Temple's inequality for a lattice exciton on a star with four arms

The bonds ⟨ij⟩ are 1–2, 1–3, 1–4, 1–5. An electron hops with amplitude −t and a hole with −t′. They have energy U on the same site and V on bonded sites. Enclose the lowest eigenvalue E₀ for
  (a) t = 3; t′ = 2; U = −8; V = −2
  (b) t = 1; t′ = 4; U = −6; V = −1
  (c) t = 2; t′ = 4; U = −3; V = −1

Bounds on energies and overlaps are rounded outwards (lower ones down, upper ones up). Percentages come from the rounded numbers as printed.

(a) Let ψ depend on the particles' sites, in the order named. No off-diagonal element is positive, so by Perron–Frobenius some ground state is nonnegative and has every symmetry. Up to the site permutations (2 3 4 5) and (2 3), the amplitudes (with their weights) are ψ₁ on [1,1] (1), ψ₂ on [1,2] (4), ψ₃ on [2,1] (4), ψ₄ on [2,2] (4), ψ₅ on [2,3] (12). The weight w counts the configurations that share an amplitude. H is symmetric for the squared norm Σ wψ², and ⟨H⟩ = Σ wψ(Hψ)/Σ wψ². On the amplitudes, H acts as
  (Hψ)₁ = −8ψ₁ − 8ψ₂ − 12ψ₃
  (Hψ)₂ = −2ψ₁ − 2ψ₂ − 3ψ₄ − 9ψ₅
  (Hψ)₃ = −3ψ₁ − 2ψ₃ − 2ψ₄ − 6ψ₅
  (Hψ)₄ = −3ψ₂ − 2ψ₃ − 8ψ₄
  (Hψ)₅ = −3ψ₂ − 2ψ₃

Delete row and column 1. What is left maps (2, 2, 3, 1) to (−22, −16, −34, −10), so none of its levels is below the smallest entry-by-entry ratio of the second vector to the first (Barta). By interlacing, the second level of these equations is at least β = −34/3. Then ⟨(H − E₀)(H − β)⟩ ≥ 0 gives E₀ ≥ ⟨H⟩ − σ²/(β − ⟨H⟩), for a state of variance σ² with ⟨H⟩ < β (Temple), while E₀ ≤ ⟨H⟩.

ψ = (4, 1, 1, 1, 0) has Hψ = (−52, −13, −16, −13, −5), and
  ⟨ψ|ψ⟩ = 16 + 4 + 4 + 4 = 28
  ⟨ψ|Hψ⟩ = −208 − 52 − 64 − 52 = −376
  ⟨Hψ|Hψ⟩ = 2704 + 676 + 1024 + 676 + 300 = 5380
So ⟨H⟩ = −376/28 = −94/7 ≤ −13.4285 and σ² = 5380/28 − (376/28)² ≈ 11.8163. In terms of the three sums, Temple's bound is (β⟨ψ|Hψ⟩ − ⟨Hψ|Hψ⟩)/(β⟨ψ|ψ⟩ − ⟨ψ|Hψ⟩), so E₀ ≥ [−(34/3)·(−376) − 5380]/[−(34/3)·28 + 376] = −839/44 ≥ −19.0682.

ψ = (16, 5, 5, 4, 2) has Hψ = (−228, −72, −78, −57, −25), and
  ⟨ψ|ψ⟩ = 256 + 100 + 100 + 64 + 48 = 568
  ⟨ψ|Hψ⟩ = −3648 − 1440 − 1560 − 912 − 600 = −8160
  ⟨Hψ|Hψ⟩ = 51984 + 20736 + 24336 + 12996 + 7500 = 117552
So ⟨H⟩ = −8160/568 = −1020/71 ≤ −14.3661 and σ² = 117552/568 − (8160/568)² ≈ 0.5701. Then E₀ ≥ [−(34/3)·(−8160) − 117552]/[−(34/3)·568 + 8160] = −4701/323 ≥ −14.5542. This state's squared overlap with the ground state is at least (β − ⟨H⟩)/(β − E₀) (Eckart), and so by the lower bound at least 0.941.

Hence −14.5542 ≤ E₀ ≤ −14.3661, a gap of 3.0% of the trial energy's depth below the best unsymmetrized configuration (at −8). Numerically (uncertified) E₀ ≈ −14.4020, so the lower bound has 81% of the slack.

(b) Now
  (Hψ)₁ = −6ψ₁ − 16ψ₂ − 4ψ₃
  (Hψ)₂ = −4ψ₁ − ψ₂ − ψ₄ − 3ψ₅
  (Hψ)₃ = −ψ₁ − ψ₃ − 4ψ₄ − 12ψ₅
  (Hψ)₄ = −ψ₂ − 4ψ₃ − 6ψ₄
  (Hψ)₅ = −ψ₂ − 4ψ₃

Delete row and column 2. What is left maps (5, 5, 5, 2) to (−50, −54, −50, −20), so β = −54/5.

ψ = (4, 2, 1, 1, 0) has Hψ = (−60, −19, −9, −12, −6), and
  ⟨ψ|ψ⟩ = 16 + 16 + 4 + 4 = 40
  ⟨ψ|Hψ⟩ = −240 − 152 − 36 − 48 = −476
  ⟨Hψ|Hψ⟩ = 3600 + 1444 + 324 + 576 + 432 = 6376
So ⟨H⟩ = −476/40 = −119/10 = −11.9 and σ² = 6376/40 − (476/40)² = 17.79. Then E₀ ≥ [−(54/5)·(−476) − 6376]/[−(54/5)·40 + 476] = −1544/55 ≥ −28.0728.

ψ = (16, 6, 4, 3, 2) has Hψ = (−208, −79, −56, −40, −22), and
  ⟨ψ|ψ⟩ = 256 + 144 + 64 + 36 + 48 = 548
  ⟨ψ|Hψ⟩ = −3328 − 1896 − 896 − 480 − 528 = −7128
  ⟨Hψ|Hψ⟩ = 43264 + 24964 + 12544 + 6400 + 5808 = 92980
So ⟨H⟩ = −7128/548 = −1782/137 ≤ −13.0072 and σ² = 92980/548 − (7128/548)² ≈ 0.4817. Then E₀ ≥ [−(54/5)·(−7128) − 92980]/[−(54/5)·548 + 7128] ≥ −13.2256. This state's squared overlap with the ground state is at least 0.909.

Hence −13.2256 ≤ E₀ ≤ −13.0072, a gap of 3.1% of the trial energy's depth below the best unsymmetrized configuration (at −6). Numerically E₀ ≈ −13.0364, so the lower bound has 87% of the slack.

(c) Now
  (Hψ)₁ = −3ψ₁ − 16ψ₂ − 8ψ₃
  (Hψ)₂ = −4ψ₁ − ψ₂ − 2ψ₄ − 6ψ₅
  (Hψ)₃ = −2ψ₁ − ψ₃ − 4ψ₄ − 12ψ₅
  (Hψ)₄ = −2ψ₂ − 4ψ₃ − 3ψ₄
  (Hψ)₅ = −2ψ₂ − 4ψ₃

Delete row and column 1. What is left maps (2, 4, 3, 2) to (−20, −40, −29, −20), so β = −10.

ψ = (4, 2, 2, 1, 1) has Hψ = (−60, −26, −26, −15, −12), and
  ⟨ψ|ψ⟩ = 16 + 16 + 16 + 4 + 12 = 64
  ⟨ψ|Hψ⟩ = −240 − 208 − 208 − 60 − 144 = −860
  ⟨Hψ|Hψ⟩ = 3600 + 2704 + 2704 + 900 + 1728 = 11636
So ⟨H⟩ = −860/64 = −215/16 = −13.4375 and σ² = 11636/64 − (860/64)² ≈ 1.2461. Then E₀ ≥ [−10·(−860) − 11636]/[−10·64 + 860] = −69/5 = −13.8.

ψ = (16, 7, 7, 4, 3) has Hψ = (−216, −97, −91, −54, −42), and
  ⟨ψ|ψ⟩ = 256 + 196 + 196 + 64 + 108 = 820
  ⟨ψ|Hψ⟩ = −3456 − 2716 − 2548 − 864 − 1512 = −11096
  ⟨Hψ|Hψ⟩ = 46656 + 37636 + 33124 + 11664 + 21168 = 150248
So ⟨H⟩ = −11096/820 = −2774/205 ≤ −13.5317 and σ² = 150248/820 − (11096/820)² ≈ 0.1222. Then E₀ ≥ [−10·(−11096) − 150248]/[−10·820 + 11096] = −4911/362 ≥ −13.5663. This state's squared overlap with the ground state is at least 0.990.

Hence −13.5663 ≤ E₀ ≤ −13.5317, a gap of 0.33% of the trial energy's depth below the best unsymmetrized configuration (at −3). Numerically E₀ ≈ −13.5400, so the lower bound has 76% of the slack.